Building a superpotential for a spiked oscillator in two dimensions, one function at a time

In the continuum in two dimensions, H = −∇² + V(r) (ħ = 1, mass ½), with V(r) = r² + 100/√r. Bound the lowest level E with m = 0 and with |m| = 1 by factorizing H. Errors are relative to the kinetic energy.

Bounds are rounded outwards (lower ones down, upper ones up). Errors come from the printed numbers, unless stated otherwise.

For m = 0 and any φ(r), let A = d/dr − 1/(2r) + φ. On reduced radial functions H = A†A + L, where L = V + φ′ + φ/r − φ², so E ≥ inf L (Barta), as A†A ≥ 0. If the solution of Au = 0 has a finite norm and energy, it gives the upper bound ⟨L⟩. Maximizing inf L is a convex problem. Of 34 candidate terms, each step adds the one that does best and can be rounded and proved in interval arithmetic, with near ties going to the shorter formula. A few of the others, picked by rank, are compared with it, using unrounded and uncertified optima. The tables give each step's bounds, L at a few radii, and the time to round and prove the lower bound. Errors are measured from the middle of the node count's interval.

1. Alone, r e^(−0.25r²) leaves an error of 157%. Using r instead would make it 1.3 times as large, and using r/√(100 + r²) instead would make it 1.3 times as large. With φ = −3r e^(−0.25r²), L = 100/√r + r² − 6e^(−0.25r²) + 1.5r²e^(−0.25r²) − 9r²e^(−0.5r²) ≥ 66.01, tightest at r ≈ 3.6.
2. Adding r removes 51% of the error. That gain would be 97% as large with r/√(100 + r²), 85% with a constant and under 1% with 1/r. With φ = −4.4r e^(−0.25r²) + 0.2r, L = 100/√r + 0.4 + 0.96r² − 8.8e^(−0.25r²) + 3.96r²e^(−0.25r²) − 19.36r²e^(−0.5r²) ≥ 66.639, tightest at r ≈ 3.9. Here u = √r exp(−0.1r² − 8.8e^(−0.25r²)).
3. Adding r/(1 + r²) removes 99% of the error. That gain would be 97% as large with r e^(−0.5r), 4.4% with a constant and under 1% with 1/r. With φ = 0.6r e^(−0.25r²) + 0.9017r − 12.774r/(1 + r²), L = 100/√r + 1.8034 + 0.18693711r² − 25.548/(1 + r²) + 23.0366316r²/(1 + r²) − 137.627076r²/(1 + r²)² + 1.2e^(−0.25r²) − 1.38204r²e^(−0.25r²) + 15.3288r²e^(−0.25r²)/(1 + r²) − 0.36r²e^(−0.5r²) ≥ 67.2299, tightest at r ≈ 1.7, 3.5 and 4.6.
4. Adding r e^(−0.2r) removes 94% of the error. That gain would be 98% as large with r e^(−0.04r²). With φ = 0.131r e^(−0.25r²) + 0.9748r − 10.9147r/(1 + r²) − 0.3879r e^(−0.2r), φ′ = 0.0655(2 − r²)e^(−0.25r²) + 0.9748 + 10.9147(1 + r)(r − 1)/(1 + r²)² + 0.07758(r − 5)e^(−0.2r) and L ≥ 67.23642, tightest at r ≈ 2.7, 3.5 and 4.3.
5. Adding r e^(−r²) removes 53% of the error. That gain would be 20% as large with r e^(−r). With φ = 0.13r e^(−0.25r²) + 0.9748r − 10.9154r/(1 + r²) − 0.38782r e^(−0.2r) − 0.55r e^(−r²), φ′ = 0.065(2 − r²)e^(−0.25r²) + 0.9748 + 10.9154(1 + r)(r − 1)/(1 + r²)² + 0.077564(r − 5)e^(−0.2r) + 0.55(2r² − 1)e^(−r²) and L ≥ 67.23664, tightest at r ≈ 2.4, 3.3 and 4.4.

A validated node count gives 67.23683336 < E < 67.23683337, with a kinetic energy near 0.783.
step | lower | error | upper | error | L(2) | L(3.1) | L(3.7) | L(4.3) | L(5) | time
1 | 66.01 | 157% | u ∉ L² | – | 69.84 | 66.46 | 66.02 | 66.91 | 69.78 | 20 ms
2 | 66.639 | 76% | 67.543 | 39% | 67.060 | 67.546 | 66.730 | 66.973 | 69.294 | 30 ms
3 | 67.2299 | 0.89% | 67.236870 | 0.0047% | 67.2854 | 67.2395 | 67.2311 | 67.2318 | 67.2405 | 70 ms
4 | 67.23642 | 0.053% | 67.2368396 | 0.00080% | 67.3059 | 67.23650 | 67.23646 | 67.23645 | 67.23824 | 0.1 s
5 | 67.23664 | 0.025% | 67.2368346 | 0.00016% | 67.24631 | 67.23672 | 67.23673 | 67.23667 | 67.23828 | 0.2 s

Refitting without one term multiplies the final unrounded error by 37 (r e^(−0.25r²)), 150 (r), 1000 (r/(1 + r²)), 12 (r e^(−0.2r)) and 2.2 (r e^(−r²)). At step 4 the dual optimum (uncertified), the lowest-energy distribution that these terms can't rule out, puts probabilities 0.13, 0.50 and 0.37 at r ≈ 2.73, 3.45 and 4.35. Its ⟨r⟩ ≈ 3.69 and ⟨V⟩ ≈ 66.4 compare with the true 3.69 and 66.5.

For |m| = 1, L = V + φ′ + 3φ/r − φ².

1. Alone, r leaves an error of 162%. Using r/√(100 + r²) instead would make it about the same, and using r/(100 + r²) instead would make it about the same. With φ = 0.2r, L = 100/√r + 0.8 + 0.96r² ≥ 65.92, tightest at r ≈ 3.7. Here u = r^(3/2) exp(−0.1r²).
2. Adding r/(4 + r²) removes 95% of the error. That gain would be 97% as large with r e^(−0.5r). With φ = 0.96r − 14.75r/(4 + r²), L = 100/√r + 3.84 + 0.0784r² − 59/(4 + r²) + 28.32r²/(4 + r²) − 188.0625r²/(4 + r²)² ≥ 67.246, tightest at r ≈ 3.5. Here u = r^(3/2) (4 + r²)^(7.375) exp(−0.48r²).
3. Adding r/(1 + r²) removes 89% of the error. That gain would be 87% as large with r e^(−r). With φ = 0.91r − 6.8r/(4 + r²) − 5.95r/(1 + r²), L = 100/√r + 3.64 + 0.1719r² − 23.8/(1 + r²) + 10.829r²/(1 + r²) − 27.2/(4 + r²) + 12.376r²/(4 + r²) − 23.5025r²/(1 + r²)² − 80.92r²/((1 + r²)(4 + r²)) − 32.64r²/(4 + r²)² ≥ 67.3081, tightest at r ≈ 3.0 and 4.1.

A validated node count gives 67.315770 < E < 67.315771, with a kinetic energy near 0.863.
step | lower | error | upper | error | L(2) | L(3.1) | L(3.7) | L(4.3) | L(5) | time
1 | 65.92 | 162% | 71.87 | 528% | 75.35 | 66.82 | 65.93 | 66.77 | 69.52 | 6 ms
2 | 67.246 | 8.1% | 67.3243 | 0.99% | 69.895 | 67.294 | 67.255 | 67.299 | 67.310 | 40 ms
3 | 67.3081 | 0.89% | 67.31594 | 0.020% | 67.8371 | 67.3085 | 67.3107 | 67.3098 | 67.3645 | 60 ms

At step 3 the dual optimum (uncertified), the lowest-energy distribution that these terms can't rule out, puts probabilities 0.39 and 0.61 at r ≈ 3.01 and 4.14. Its ⟨r⟩ ≈ 3.70 and ⟨V⟩ ≈ 66.4 compare with the true 3.70 and 66.5.

These factorizations alone put the excitation energy between 0.0712 and 0.0793.